The second gap of the optical superlattice −0.6 cos 2x − 0.8 cos 4x

An atom on the infinite line has H = −d²/dx² + V with V = −0.6 cos 2x − 0.8 cos 4x, of period π, in recoil units. Bound the gap between bands 2 and 3.

Bounds are rounded outwards (lower ones down, upper ones up). Percentages, and bounds on the gap for this V, come from the printed numbers.

V is even, so by Floquet theory gap n lies between the levels aₙ and bₙ that grow out of cos nx and sin nx. Here they are a₂ and b₂, of period π. Adding the amplitudes gives V ≥ v = −1.4.

a₂ is the second level among 1, cos 2x, cos 4x, …, where
V × 1 = −0.6 cos 2x − 0.8 cos 4x
V cos 2x = −0.3 − 0.4 cos 2x − 0.3 cos 4x − 0.4 cos 6x
V cos 4x = −0.4 − 0.3 cos 2x − 0.3 cos 6x − 0.4 cos 8x
Twice the mean of f(H − E)g, for f and g up to cos 4x, is the matrix

  [−2E, −0.6, −0.8]
  [−0.6, 3.6 − E, −0.3]
  [−0.8, −0.3, 16 − E]

At E = 3.645 its pivots in Gaussian elimination (exact in sign) are −7.29, 0.00438 and −0.0675. As two are negative, min–max gives a₂ < 3.645. On the omitted waves H − E ≥ q² + v − E, where q ≥ 6 is the wave number. So the Schur complement is at least the matrix minus Σ uuᵀ/(q² + v − E), with u each wave's column of couplings. For the lower bound take E = 3.6397:

omitted | u | denominator
cos 6x | (0, −0.4, −0.3) | 36 − 1.4 − 3.6397 = 30.9603
cos 8x | (0, 0, −0.4) | 64 − 1.4 − 3.6397 = 58.9603

The entries that change are
(2, 2): −0.0397 − 0.16/30.9603 ≈ −0.0448679
(2, 3): −0.3 − 0.12/30.9603 ≈ −0.3038759
(3, 3): 12.3603 − 0.09/30.9603 − 0.16/58.9603 ≈ 12.3546794

The pivots become −7.28, 0.00459 and 0.0996. As only one is negative, a₂ ≥ 3.6397.

b₂ is the lowest level among sin 2x, sin 4x, sin 6x, …, where
V sin 2x = 0.4 sin 2x − 0.3 sin 4x − 0.4 sin 6x
V sin 4x = −0.3 sin 2x − 0.3 sin 6x − 0.4 sin 8x
V sin 6x = −0.4 sin 2x − 0.3 sin 4x − 0.3 sin 8x − 0.4 sin 10x
Up to sin 6x the matrix is

  [4.4 − E, −0.3, −0.4]
  [−0.3, 16 − E, −0.3]
  [−0.4, −0.3, 36 − E]

At E = 4.387 its pivots are 0.0130, 4.69 and −0.0629. As one is negative, b₂ < 4.387. For the lower bound take E = 4.3869:

omitted | u | denominator
sin 8x | (0, −0.4, −0.3) | 64 − 1.4 − 4.3869 = 58.2131
sin 10x | (0, 0, −0.4) | 100 − 1.4 − 4.3869 = 94.2131

The entries that change are
(2, 2): 11.6131 − 0.16/58.2131 ≈ 11.61035
(2, 3): −0.3 − 0.12/58.2131 ≈ −0.30206
(3, 3): 31.6131 − 0.09/58.2131 − 0.16/94.2131 ≈ 31.60986

The pivots become 0.0131, 4.74 and 0.507. As none is negative, b₂ ≥ 4.3869.

So 0.7419 ≤ b₂ − a₂ ≤ 0.7473. With other numbers of waves in each sector:

waves | a₂ | b₂ | uncertainty/gap | time
2 | [3.6393, 3.6494] | [4.3867, 4.3923] | 2.1% | 2 ms
3 | [3.6397, 3.6450] | [4.3869857, 4.3869896] | 0.71% | 2 ms
4 | [3.6399614, 3.6399639] | [4.38698581, 4.38698611] | 0.00037% | 2 ms

The gap therefore lies in [0.74702191, 0.74702471]. Against b₂ ≈ 4.386985822 (from a more precise calculation), the upper bound from three waves, 4.386989555, is 0.000003733 too high and the lower one, 4.386985743, is 0.000000079 too low. Using the smallest denominator throughout would leave it 0.000000254 too low. Aronszajn's projection of V − v on the same waves leaves it 0.000000060 too low.

Perturbatively, a₂ − b₂ is about twice the amplitude for scattering from wave number −2 to 2. Keeping only forward steps:
−2 → 0 → 2: (−0.3)×(−0.3)/4 ≈ 0.0225
−2 → 2: −0.4
Twice their sum is about −0.755, which is 1.01 times the true value.

Changing one amplitude:

amplitude of cos 4x | a₂ − b₂
0.8 | [0.837, 0.838]
0 | [0.0445, 0.0446]
−0.4 | [−0.352, −0.351]
−0.8 | [−0.748, −0.747]
−1.6 | [−1.54, −1.53]
−2.4 | [−2.33, −2.32]

The change of sign proves that gap 2 closes for some amplitude between −0.4 and 0.